Where Temple's bound loses for ¹Σ⁺, ³Σ⁺ and ³Π in CH⁵⁺ at R = 0.5 bohr

Two electrons move in the continuum around fixed nuclei: C and H are a distance R apart, where R = 0.5. In atomic units Ĥ = h₁ + h₂ + 1/r₁₂, with h = −∇²/2 − 6/r_C − 1/r_H. Energies omit the nuclear repulsion, 6/0.5 = 12. The point group is C∞v, of whose rotations about the z axis only multiples of 45° are used to sort the states. In each of the sectors ¹Σ⁺ (totally symmetric), ³Σ⁺ and ³Π (transforming like x), the levels are E₀ ≤ E₁ ≤ …, with each multiplet counted once. How is a trial function's residual spread over kinetic energy, and what does weighting it gain?

Bounds are rounded outwards (lower ones and ρ down, upper ones up), and gaps and percentages come from the printed numbers. Gaps, w and w·m are rounded up, and shares of ‖r‖² down.

Certified lower bounds on the levels of h include −20.011 (1σ), −6.573 (2σ), −5.765 (1π), −5.448 (3σ), −2.829 (4σ), −2.740 (2π) and −2.617 (3π). Their sums bound the levels of Ĥ, as the repulsion is positive. Bazley's projection, 1/r₁₂ ≥ (Q r₁₂ Q)⁻¹ with Q spanned by the pairs of 43 orbitals, restores part of it:

sector | some low configurations without repulsion | Bazley's E₀ ≥ | Bazley's E₁ ≥
¹Σ⁺ | (1σ)² −40.022, 1σ 2σ −26.584, 1σ 3σ −25.459 | −36.646 | −24.951
³Σ⁺ | 1σ 2σ −26.584, 1σ 3σ −25.459, 1σ 4σ −22.840 | −25.176 | −24.277
³Π | 1σ 1π −25.776, 1σ 2π −22.751, 1σ 3π −22.628 | −24.408 | −22.041

For a normalized ψ of K symmetrized correlated Gaussians, λ = ⟨Ĥ⟩ is an upper bound and r = (Ĥ − λ)ψ is the residual. If λ < ρ ≤ E₁, then (Ĥ − E₀)(Ĥ − ρ) ≥ 0, which gives Temple's E₀ ≥ λ − ‖r‖²/(ρ − λ). Even with half its kinetic energy, h is certified to stay above −39. So with T the electrons' kinetic energy and any s > 0, Ĥ + c ≥ (T + s)/2 for c = 78 + s/2. Dividing the product by Ĥ + c discounts the residual's short wavelengths, and gives the weighted bound E₀ ≥ λ − μ(ρ + c)/(ρ − λ) for a certified μ ≥ 2⟨r|(T + s)⁻¹|r⟩. Both norms are rounded up far enough to cover the rounding of λ.

Both norms come from m(t) = ⟨r|exp(−tT)|r⟩, in which kinetic energies above about 1/t are damped: ‖r‖² = m(0), and μ must be at least 2∫exp(−st)m(t)dt over t > 0. That integrand is convex, so trapezoids overestimate it, and any μ ≥ Σ w·m will do. The weight w is exp(−st) times the lengths of the intervals beside t, with 2/s for the unbounded one. Each sector's first table has m for several bases, and that sum for the largest, all rounded up. Its second compares some smaller bases' gaps with their error, estimated by the height δ of their λ above the best one.

¹Σ⁺ has ρ = −24.951, s = 20 and c = 88:

t | m, K = 8 | m, K = 32 | m, K = 128 | w | w·m
0 | 204 | 34.0 | 6.43 | 5.00×10⁻⁸ | 3.22×10⁻⁷
5×10⁻⁸ | not computed | not computed | 1.03 | 2.00×10⁻⁷ | 2.06×10⁻⁷
2×10⁻⁷ | not computed | not computed | 0.198 | 9.50×10⁻⁷ | 1.89×10⁻⁷
1×10⁻⁶ | not computed | 8.43 | 0.0385 | 4.80×10⁻⁶ | 1.85×10⁻⁷
5×10⁻⁶ | not computed | 2.66 | 0.0107 | 1.90×10⁻⁵ | 2.04×10⁻⁷
2×10⁻⁵ | 75.8 | 1.05 | 0.00347 | 9.50×10⁻⁵ | 3.30×10⁻⁷
0.0001 | 21.9 | 0.292 | 0.00101 | 0.000480 | 4.85×10⁻⁷
0.0005 | 5.66 | 0.0674 | 0.000277 | 0.00189 | 5.24×10⁻⁷
0.002 | 1.92 | 0.0185 | 8.22×10⁻⁵ | 0.00913 | 7.51×10⁻⁷
0.01 | 0.330 | 0.00315 | 1.18×10⁻⁵ | 0.0393 | 4.64×10⁻⁷
0.05 | 0.0291 | 0.000381 | 8.92×10⁻⁷ | 0.0516 | 4.61×10⁻⁸

The sum is at most 3.71×10⁻⁶. With μ = 3.71×10⁻⁶ and λ = −36.4134492 the gap is 3.71×10⁻⁶·63.049/11.4624492 ≤ 0.0000205, against Temple's 6.43/11.4624492 ≤ 0.561. So E₀ ∈ [−36.4134697, −36.4134492].

K | λ | δ | ‖r‖² | μ | Temple gap/δ | weighted gap/δ
2 | −35.655 | 0.758 | 632 | 1.63 | 78 | 13
4 | −36.218 | 0.195 | 432 | 0.441 | 197 | 13
8 | −36.387 | 0.0264 | 204 | 0.0647 | 676 | 14
16 | −36.4096 | 0.00385 | 95.0 | 0.00940 | 2153 | 13
32 | −36.41314 | 0.000309 | 34.0 | 0.000805 | 9600 | 14

³Σ⁺ has ρ = −24.277, s = 20 and c = 88:

t | m, K = 16 | m, K = 64 | m, K = 256 | w | w·m
0 | 105 | 24.0 | 4.81 | 2.00×10⁻⁷ | 9.62×10⁻⁷
2×10⁻⁷ | not computed | not computed | 0.380 | 1.00×10⁻⁶ | 3.80×10⁻⁷
1×10⁻⁶ | not computed | 7.84 | 0.0909 | 4.80×10⁻⁶ | 4.37×10⁻⁷
5×10⁻⁶ | not computed | 2.75 | 0.0306 | 1.90×10⁻⁵ | 5.82×10⁻⁷
2×10⁻⁵ | 36.1 | 0.854 | 0.0117 | 9.50×10⁻⁵ | 1.12×10⁻⁶
0.0001 | 13.3 | 0.208 | 0.00393 | 0.000480 | 1.89×10⁻⁶
0.0005 | 3.93 | 0.0500 | 0.00134 | 0.00189 | 2.54×10⁻⁶
0.002 | 1.41 | 0.0150 | 0.000399 | 0.00913 | 3.65×10⁻⁶
0.01 | 0.341 | 0.00274 | 5.79×10⁻⁵ | 0.0393 | 2.28×10⁻⁶
0.05 | 0.0454 | 0.000263 | 5.36×10⁻⁶ | 0.0516 | 2.77×10⁻⁷

The sum is at most 1.42×10⁻⁵. With μ = 1.42×10⁻⁵ and λ = −25.16016 the gap is 1.42×10⁻⁵·63.723/0.88316 ≤ 0.00103, against Temple's 4.81/0.88316 ≤ 5.45. So E₀ ∈ [−25.16119, −25.16016].

K | λ | δ | ‖r‖² | μ | Temple gap/δ | weighted gap/δ
4 | −24.672 | 0.488 | 283 | 0.440 | 1468 | 145
8 | −25.024 | 0.136 | 187 | 0.205 | 1841 | 129
16 | −25.134 | 0.0262 | 105 | 0.0480 | 4676 | 136

³Π has ρ = −22.041, s = 20 and c = 88 (its Gaussians also reach ³Φ, which Bazley's bound puts above −21.301):

t | m, K = 8 | m, K = 32 | m, K = 128 | w | w·m
0 | 143 | 28.8 | 7.29 | 1.00×10⁻⁶ | 7.29×10⁻⁶
1×10⁻⁶ | not computed | not computed | 0.360 | 5.00×10⁻⁶ | 1.80×10⁻⁶
5×10⁻⁶ | not computed | 3.93 | 0.0834 | 1.90×10⁻⁵ | 1.59×10⁻⁶
2×10⁻⁵ | 68.3 | 1.28 | 0.0262 | 9.50×10⁻⁵ | 2.49×10⁻⁶
0.0001 | 24.7 | 0.358 | 0.00932 | 0.000480 | 4.48×10⁻⁶
0.0005 | 4.84 | 0.0977 | 0.00333 | 0.00189 | 6.30×10⁻⁶
0.002 | 1.54 | 0.0295 | 0.00127 | 0.00913 | 1.16×10⁻⁵
0.01 | 0.453 | 0.00581 | 0.000340 | 0.0393 | 1.34×10⁻⁵
0.05 | 0.0751 | 0.000594 | 4.31×10⁻⁵ | 0.0516 | 2.23×10⁻⁶

The sum is at most 5.12×10⁻⁵. With μ = 5.13×10⁻⁵ and λ = −24.39126 the gap is 5.13×10⁻⁵·65.959/2.35026 ≤ 0.00144, against Temple's 7.29/2.35026 ≤ 3.11. So E₀ ∈ [−24.39270, −24.39126].

K | λ | δ | ‖r‖² | μ | Temple gap/δ | weighted gap/δ
2 | −23.620 | 0.771 | 363 | 1.25 | 298 | 68
4 | −24.194 | 0.197 | 262 | 0.358 | 618 | 56
8 | −24.358 | 0.0333 | 143 | 0.0663 | 1853 | 57

At most 2.72 m(t) of ‖r‖² can lie at kinetic energies T < 1/t, so the rest lies higher. That share is shown for the largest basis, using a lower bound on its ‖r‖². The table also gives the factors by which the error and the two norms fall as K grows, and the enclosure's width relative to the ionization energy (the ion's ground energy, from a separate trial function, less this level's upper bound: −20.008 + 36.413 = 16.405 for ¹Σ⁺, −20.008 + 25.160 = 5.152 for ³Σ⁺, −20.008 + 24.391 = 4.383 for ³Π).

sector | share of ‖r‖² | K | δ falls by | μ by | ‖r‖² by | width | seconds for the largest basis
¹Σ⁺ | 1 − 2.72·0.198/6.41 ≥ 91% at T > 5000000 | 8 → 32 | 85 | 80 | 6.0 | 0.00012% | 13
³Σ⁺ | 1 − 2.72·0.380/4.80 ≥ 78% at T > 5000000 | 4 → 16 | 19 | 9.2 | 2.7 | 0.020% | 41
³Π | 1 − 2.72·0.360/7.27 ≥ 86% at T > 1000000 | 2 → 8 | 23 | 19 | 2.5 | 0.033% | 16